A sum of squares for free fermions on a star with three arms

The c are fermion operators, and n = c†c. There are N particles. Enclose the lowest eigenvalue E₀ of
  (a) H = −n₁ − (c†₁c₂ + c†₁c₃ + c†₁c₄ + h.c.); N = 2
  (b) H = 2n₁ − (c†₁c₂ + c†₁c₃ + c†₁c₄ + h.c.); N = 2
  (c) H = 2n₁ − (3c†₁c₂ + 3c†₁c₃ + 3c†₁c₄ + h.c.); N = 2

Bounds are rounded outwards (lower ones down, upper ones up). Unless stated otherwise, percentages come from the rounded numbers as printed.

(a) The aim is to write the energy as a constant plus squares A†A, whose means cannot be negative. H is unchanged by complex conjugation and the site permutations (2 3 4) and (2 3). Average the ground state over the group that these generate, and write ≃ between operators that then have equal means. Then H ≃ −n₁ − 6c†₁c₂. Take
  A₁ = 3c₁ − 2c₂ − 2c₃ − 2c₄
    A₁†A₁ = 9n₁ + 4n₂ + 4n₃ + 4n₄ − (6c†₁c₂ + 6c†₁c₃ + 6c†₁c₄ − 4c†₂c₃ − 4c†₂c₄ − 4c†₃c₄ + h.c.) ≃ 9n₁ + 12n₂ − 36c†₁c₂ + 24c†₂c₃
  A₂ = 5c†₁ + 2c†₂ + 2c†₃ + 2c†₄
    A₂†A₂ = 37 − 25n₁ − 4n₂ − 4n₃ − 4n₄ − (10c†₁c₂ + 10c†₁c₃ + 10c†₁c₄ + 4c†₂c₃ + 4c†₂c₄ + 4c†₃c₄ + h.c.) ≃ 37 − 25n₁ − 12n₂ − 60c†₁c₂ − 24c†₂c₃
Let W = A₁†A₁ + A₂†A₂, and compare it with the energy term by term:
operator | coefficient in W | in 16H
c†₁c₂ | −36 − 60 = −96 | −96
n₁ | 9 − 25 = −16 | −16
n₂ | 12 − 12 = 0 | 0
c†₂c₃ | 24 − 24 = 0 | 0
1 | 37 | 0
So 16H ≃ W − 37. As ⟨W⟩ ≥ 0, E₀ ≥ −37/16 = −2.3125.

For an upper bound, take the state (unnormalized; a ket lists its sites' occupations, and its own creation operators stand in the order of those sites):
  4|1100⟩ − 3|1010⟩ − |1001⟩ − 3|0110⟩ − 2|0101⟩ + |0011⟩ on sites 1, 2, 3 and 4, with ⟨c†₁c₂⟩ = ⟨c†₁c₃⟩ = ⟨c†₁c₄⟩ = 11/40, ⟨n₁⟩ = 13/20
This gives −6·(11/40) = −33/20 from the hopping and −13/20 from the site terms. So ⟨H⟩ = −23/10 = −2.3.

Hence −2.3125 ≤ E₀ ≤ −2.3, a gap of 0.76% of the energy that the trial state gains by hopping (1.65). Numerically (uncertified) E₀ ≈ −2.3028, so the lower bound has 78% of the slack. Of the unrounded lower bound's slack in the ground state, in shares rounded to add up, the squares in turn hold 64%, 36%.

(b) Average as before. Then H ≃ 2n₁ − 6c†₁c₂. Take
  A₁ = 3c₁ − c₂ − c₃ − c₄
    A₁†A₁ = 9n₁ + n₂ + n₃ + n₄ − (3c†₁c₂ + 3c†₁c₃ + 3c†₁c₄ − c†₂c₃ − c†₂c₄ − c†₃c₄ + h.c.) ≃ 9n₁ + 3n₂ − 18c†₁c₂ + 6c†₂c₃
  A₂ = c†₁ + c†₂ + c†₃ + c†₄
    A₂†A₂ = 4 − n₁ − n₂ − n₃ − n₄ − (c†₁c₂ + c†₁c₃ + c†₁c₄ + c†₂c₃ + c†₂c₄ + c†₃c₄ + h.c.) ≃ 4 − n₁ − 3n₂ − 6c†₁c₂ − 6c†₂c₃
Let W = A₁†A₁ + A₂†A₂:
operator | in W | in 4H
c†₁c₂ | −18 − 6 = −24 | −24
n₁ | 9 − 1 = 8 | 8
n₂ | 3 − 3 = 0 | 0
c†₂c₃ | 6 − 6 = 0 | 0
1 | 4 | 0
So 4H ≃ W − 4. Thus E₀ ≥ −1.

For an upper bound, take the state:
  |1100⟩ − |1010⟩ − 2|0110⟩ − |0101⟩ + |0011⟩ on sites 1, 2, 3 and 4, with ⟨c†₁c₂⟩ = ⟨c†₁c₃⟩ = ⟨c†₁c₄⟩ = ⟨n₁⟩ = 1/4
This gives −6·(1/4) = −3/2 from the hopping and 2·(1/4) = 1/2 from the site terms. So ⟨H⟩ = −1. The bounds meet, so E₀ = −1.

(c) Average as before. Then H ≃ 2n₁ − 18c†₁c₂. Take
  A₁ = 2c₁ − c₂ − c₃ − c₄
    A₁†A₁ = 4n₁ + n₂ + n₃ + n₄ − (2c†₁c₂ + 2c†₁c₃ + 2c†₁c₄ − c†₂c₃ − c†₂c₄ − c†₃c₄ + h.c.) ≃ 4n₁ + 3n₂ − 12c†₁c₂ + 6c†₂c₃
  A₂ = 4c†₁ + 3c†₂ + 3c†₃ + 3c†₄
    A₂†A₂ = 43 − 16n₁ − 9n₂ − 9n₃ − 9n₄ − (12c†₁c₂ + 12c†₁c₃ + 12c†₁c₄ + 9c†₂c₃ + 9c†₂c₄ + 9c†₃c₄ + h.c.) ≃ 43 − 16n₁ − 27n₂ − 72c†₁c₂ − 54c†₂c₃
Let W = 9A₁†A₁ + A₂†A₂:
operator | in W | in 10H
c†₁c₂ | 9·(−12) − 72 = −180 | −180
n₁ | 9·4 − 16 = 20 | 20
n₂ | 9·3 − 27 = 0 | 0
c†₂c₃ | 9·6 − 54 = 0 | 0
1 | 43 | 0
So 10H ≃ W − 43. Thus E₀ ≥ −43/10 = −4.3.

For an upper bound, take the state:
  5|1100⟩ − 4|1010⟩ − |1001⟩ − 6|0110⟩ − 4|0101⟩ + 2|0011⟩ on sites 1, 2, 3 and 4, with ⟨c†₁c₂⟩ = ⟨c†₁c₃⟩ = ⟨c†₁c₄⟩ = 2/7, ⟨n₁⟩ = 3/7
This gives −18·(2/7) = −36/7 from the hopping and 2·(3/7) = 6/7 from the site terms. So ⟨H⟩ = −30/7 ≤ −4.2857.

Hence −4.3 ≤ E₀ ≤ −4.2857, a gap of 0.28% of the energy that the trial state gains by hopping (5.143). Numerically E₀ ≈ −4.2915, so the lower bound has 59% of the slack. The squares hold 41%, 59%.